Temple and Lehmann bounds for a cored Dehnen halo in the s wave

In the continuum in three dimensions, H = −½∇² + V(r) (ħ = 1, unit mass), with V(r) = −15(1 + 2r)/(1 + r)². Bound the lowest level E with ℓ = 0, using N-term polynomials in r times r e^(−1.75r) or in r² times r e^(−r²) as reduced radial functions. Errors are relative to the binding energy.

Bounds are rounded outwards (lower ones down, upper ones up), and Temple's parameter ρ is rounded down. Errors and the gap come from the printed numbers.

Temple's bound, E ≥ ⟨H⟩ − σ²/(ρ − ⟨H⟩) with σ² = ⟨H²⟩ − ⟨H⟩², follows from (H − E)(H − ρ) ≥ 0. It needs a ρ above ⟨H⟩ and no higher than the rest of this sector's spectrum. Interval arithmetic shows V ≥ −6.563 − 0.01303968/sinh²(0.68r) − 7.63951848 sech²(0.68r). That Pöschl–Teller potential, a constant plus ½[α²s(s − 1)/sinh²(αr) − α²b(b + 1) sech²(αr)] with α = 0.68, s = 0.94 and b = 5.27, adds ½[−α²(b − s − 2n)²] to that constant for n nodes. It therefore has its second level at −6.563 + ½[−(0.68·2.33)²] ≈ −7.818, so take ρ = −7.9. For reference, node counting gives −10.6525038 < E < −10.6525037. The tables give the N-term Ritz upper bound, that state's variance and Temple bound, and Lehmann's lower bound. Brackets give errors from the middle of the node count's interval.

For u = r e^(−1.75r), Hu/u = 1.75/r − 1.53125 − 15/(1 + r)² − 30r/(1 + r)². ⟨1/r⟩ = 7/4 = 1.75, ⟨1/(1 + r)²⟩ ≈ 0.3474582 and ⟨r/(1 + r)²⟩ ≈ 0.2257312, so ⟨H⟩ ≈ −10.45256. The square is 3.0625/r² − 5.359375/r + 2.3447265625 − 52.5/(r(1 + r)²) − 59.0625/(1 + r)² + 91.875r/(1 + r)² + 225/(1 + r)⁴ + 900r/(1 + r)⁴ + 900r²/(1 + r)⁴, so ⟨H²⟩ ≈ 18.758 − 9.379 + 2.345 − 43.541 − 20.522 + 20.739 + 33.116 + 66.705 + 46.837 ≈ 115.058 and σ² ≈ 5.802. Temple subtracts 5.802/2.553 ≈ 2.273.
With u normalized and ru added, the matrices of 1, H and H² are S ≈ [[1, 0.857143], [0.857143, 0.979592]], H ≈ [[−10.4526, −8.98085], [−8.98085, −9.39378]] and G ≈ [[115.058, 91.7356], [91.7356, 93.7001]]. From the unrounded entries, Ritz's equation is λ² + 17.3022λ + 71.5947 ≈ 0. Lehmann's bound, the best Temple bound in the span, is the root below ρ of det(G − ρH − λ(H − ρS)), here λ² − 17.7350λ − 305.872 ≈ 0.
N | Ritz | its σ² | its Temple bound | Lehmann
1 | −10.45 (1.9%) | 5.80 | −12.8 (20%) | −12.8 (20%)
2 | −10.45 (1.9%) | 5.45 | −12.6 (18%) | −10.742 (0.84%)
3 | −10.601 (0.48%) | 0.691 | −10.86 (1.9%) | −10.671 (0.17%)
4 | −10.6478 (0.044%) | 0.140 | −10.699 (0.44%) | −10.667 (0.14%)
6 | −10.6506 (0.018%) | 0.167 | −10.712 (0.56%) | −10.6594 (0.065%)
8 | −10.652410 (0.00088%) | 0.00234 | −10.65327 (0.0072%) | −10.65275 (0.0023%)
At N = 8 (2.2 s), the Ritz state's innermost 1% of probability carries 55% of σ², and its outermost 1% carries 22%. The node count's ρ = −7.7 would take Lehmann's bound to −10.65271 (0.0019%).

For u = r e^(−r²), Hu/u = 3 − 2r² − 15/(1 + r)² − 30r/(1 + r)². ⟨r²⟩ = 3/4 = 0.75, ⟨1/(1 + r)²⟩ ≈ 0.3431433 and ⟨r/(1 + r)²⟩ ≈ 0.2326592, so ⟨H⟩ ≈ −10.626926. The square is 9 − 12r² + 4r⁴ − 90/(1 + r)² − 180r/(1 + r)² + 60r²/(1 + r)² + 120r³/(1 + r)² + 225/(1 + r)⁴ + 900r/(1 + r)⁴ + 900r²/(1 + r)⁴, so ⟨H²⟩ ≈ 9.000000 − 9.000000 + 3.750000 − 30.882893 − 41.878665 + 11.492295 + 21.857859 + 30.306253 + 69.129357 + 49.345206 ≈ 113.11941 and σ² ≈ 0.18785. Temple subtracts 0.18785/2.7269 ≈ 0.06889.
Adding r²u gives S ≈ [[1, 0.75], [0.75, 0.9375]], H ≈ [[−10.6269, −7.96254], [−7.96254, −8.70344]] and G ≈ [[113.119, 84.8086], [84.8086, 83.9042]]. From the unrounded entries, Ritz's equation is λ² + 17.92633λ + 77.57005 ≈ 0. Lehmann's is λ² + 16.48098λ + 61.89733 ≈ 0.
N | Ritz | its σ² | its Temple bound | Lehmann
1 | −10.6269 (0.24%) | 0.188 | −10.696 (0.41%) | −10.696 (0.41%)
2 | −10.6269 (0.24%) | 0.186 | −10.696 (0.41%) | −10.692 (0.37%)
3 | −10.6506 (0.018%) | 0.0289 | −10.6612 (0.082%) | −10.6603 (0.073%)
4 | −10.6511 (0.013%) | 0.0216 | −10.6590 (0.061%) | −10.6583 (0.054%)
6 | −10.65232 (0.0017%) | 0.00455 | −10.6540 (0.014%) | −10.6539 (0.013%)
8 | −10.652463 (0.00038%) | 0.00142 | −10.65298 (0.0045%) | −10.65296 (0.0043%)
At N = 8 (2.4 s), the Ritz state's innermost 1% of probability carries 24% of σ², and its outermost 1% carries 11%.

With ρ = −7.9, the tables give at best −10.65275 ≤ E ≤ −10.652463, a gap of 0.0027%.